Ground-state bootstrap of a loop of three Josephson junctions

Superconducting islands 1 and 2 and the ground, 0, are joined by the junctions 1–0 (area 0.5), 1–2 and 2–0 (area 0.5). A junction of the default area, 1, has capacitance C and Josephson energy 0.5, in units of e²/2C. A further capacitance 0.5C joins 1–0. H = 4nᵀc⁻¹n + V, where c is the capacitance matrix in units of C, nⱼ = −i ∂/∂φⱼ counts Cooper pairs, with no cut-off, and
  V = −0.25 cos φ₁ − 0.25 cos φ₂ − 0.5 cos(φ₁ − φ₂).
Bound the ground energy E₀ on both sides.

Bounds, including derived ones, are rounded outwards (lower ones down, upper ones up). Gaps and growth factors come from the printed numbers, and keep two significant digits.

Here c = [2, −1; −1, 1.5], so the charging energy is 3n₁² + 4n₁n₂ + 4n₂². The ground state is invariant under (φ₁, φ₂) → (−φ₁, −φ₂). For an angle θ, write i[H, θ] = 2κm with [θ, m] = i, and V′ = i[m, V]. The stationarity of m sin tθ is the recursion 2κt⟨m cos tθ m⟩ = ⟨V′ sin tθ⟩ − ½κt³⟨cos tθ⟩. For instance, at t = 1:
  θ = φ₁: κ = 3, m = (3n₁ + 2n₂)/3, V′ = (3 sin φ₁ + 2 sin φ₂ + 2 sin(φ₁ − φ₂))/12
    ⟨m cos θ m⟩ = (3 − 36⟨cos φ₁⟩ + 2⟨cos φ₂⟩ − 3⟨cos 2φ₁⟩ − 2⟨cos(φ₁ + φ₂)⟩ + 2⟨cos(φ₁ − φ₂)⟩ − 2⟨cos(2φ₁ − φ₂)⟩)/144
  θ = φ₁ − φ₂: κ = 3, m = (n₁ − 2n₂)/3, V′ = (sin φ₁ − 2 sin φ₂ + 6 sin(φ₁ − φ₂))/12
    ⟨m cos θ m⟩ = (6 + 2⟨cos φ₁⟩ + ⟨cos φ₂⟩ − 36⟨cos(φ₁ − φ₂)⟩ − ⟨cos(2φ₁ − φ₂)⟩ − 2⟨cos(φ₁ − 2φ₂)⟩ − 6⟨cos(2φ₁ − 2φ₂)⟩)/144
  θ = φ₂: κ = 4, m = 0.5n₁ + n₂, V′ = 0.125 sin φ₁ + 0.25 sin φ₂ − 0.25 sin(φ₁ − φ₂)
    ⟨m cos θ m⟩ = (2 + 2⟨cos φ₁⟩ − 32⟨cos φ₂⟩ − ⟨cos(φ₁ + φ₂)⟩ + ⟨cos(φ₁ − φ₂)⟩ − 2⟨cos 2φ₂⟩ − 2⟨cos(φ₁ − 2φ₂)⟩)/128

For a real periodic F, H is the local energy ε = (H exp F)/exp F plus a positive form in the operators ∂ⱼ − ∂ⱼF. Take
  F = 0.09 cos φ₁ + 0.06 cos φ₂ + 0.16 cos(φ₁ − φ₂)
  ∂₁F = −0.09 sin φ₁ − 0.16 sin(φ₁ − φ₂)
  ∂₂F = −0.06 sin φ₂ + 0.16 sin(φ₁ − φ₂)
  ε = −0.05775 + 0.0008 cos φ₁ − 0.0244 cos φ₂ + 0.01215 cos 2φ₁ + 0.0108 cos(φ₁ + φ₂) − 0.0308 cos(φ₁ − φ₂) + 0.0072 cos 2φ₂ + 0.0144 cos(2φ₁ − φ₂) + 0.0192 cos(φ₁ − 2φ₂) + 0.0384 cos(2φ₁ − 2φ₂)
A sum of squares proves ε ≥ −0.141, so E₀ ≥ −0.141.

At level L, an operator O combines products of up to L of V's exponentials, and of up to L − 1 with one nⱼ. Every state has ⟨O†O⟩ ≥ 0, and the ground state is stationary and has ⟨O†[H, O]⟩ ≥ 0 too. The least and greatest ⟨H⟩ that they allow bound E₀, by exactly checked semidefinite duals. The gap is from the lower bound to the best trial energy, relative to the energy gained from V, −E₀ ≈ 0.0637.

L | operators | lower, from ⟨O†O⟩ alone | lower | upper | gap | seconds
1 | 9 | −0.1255 | −0.0703 | none | 0.10 | 0.07
2 | 33 | −0.06408 | −0.0636885 | 1.1101 | 2.2×10⁻⁵ | 0.4
3 | 75 | −0.0636888 | −0.0636871133 | 1.0656 | 1.6×10⁻⁹ | 5

Trial states give E₀ ≤ −0.0211 (a product state) and E₀ ≤ −0.0636871132 (all |nⱼ| ≤ 15). The bootstrap's upper bound can't pass about 0.74, the ground energy with n shifted by (0, 0.5), whose commutators are the same. With constraints left out at level 2:

restriction | lower | distance from the best trial energy grows by
no exponential multiplies an nⱼ | −0.06426 | ×410
no product of two exponentials | −0.06440 | ×510
no new operator uses φ₁ | −0.06445 | ×550
no new operator uses φ₁ − φ₂ | −0.0666 | ×2100
no new operator uses φ₂ | −0.06432 | ×460

The constraints bound other means too. The last two columns are uncertified.

mean of | certified at level 2, with ⟨H⟩ ≤ the trial energy | an optimum of ⟨O†O⟩ ≥ 0 at level 1 | product state
cos φ₁ | [0.09971, 0.09987] | 0.21 | 0.095
cos(φ₁ − φ₂) | [0.17112, 0.17134] | 0.30 | 0.0070
cos φ₂ | [0.07968, 0.07983] | 0.17 | 0.074
n₁² | [0.01877, 0.01882] | 0.033 | 0.0045
n₁n₂ | [−0.01436, −0.01432] | −0.023 | 0 within 10⁻⁴
n₂² | [0.01692, 0.01697] | 0.029 | 0.0027

O = −sin φ₁ − 0.1 sin φ₂ − 0.7 sin(φ₁ − φ₂) has zero mean, ⟨O[H, O]⟩ ≤ 2.355 and ⟨O²⟩ ≥ 0.801, so E₁ − E₀ ≤ 2.941 (diagonalization gives 2.909). With a flux phase of π/2 on junction 1–2 instead, level 2 and a trial state put E₀ in [−0.05951, −0.05949], higher by at least 0.00417. With a flux phase of π on junction 1–2 instead, level 2 and a trial state put E₀ in [−0.05530, −0.05529], higher by at least 0.00838. Second-order perturbation theory gives −0.05990, which is provably too high.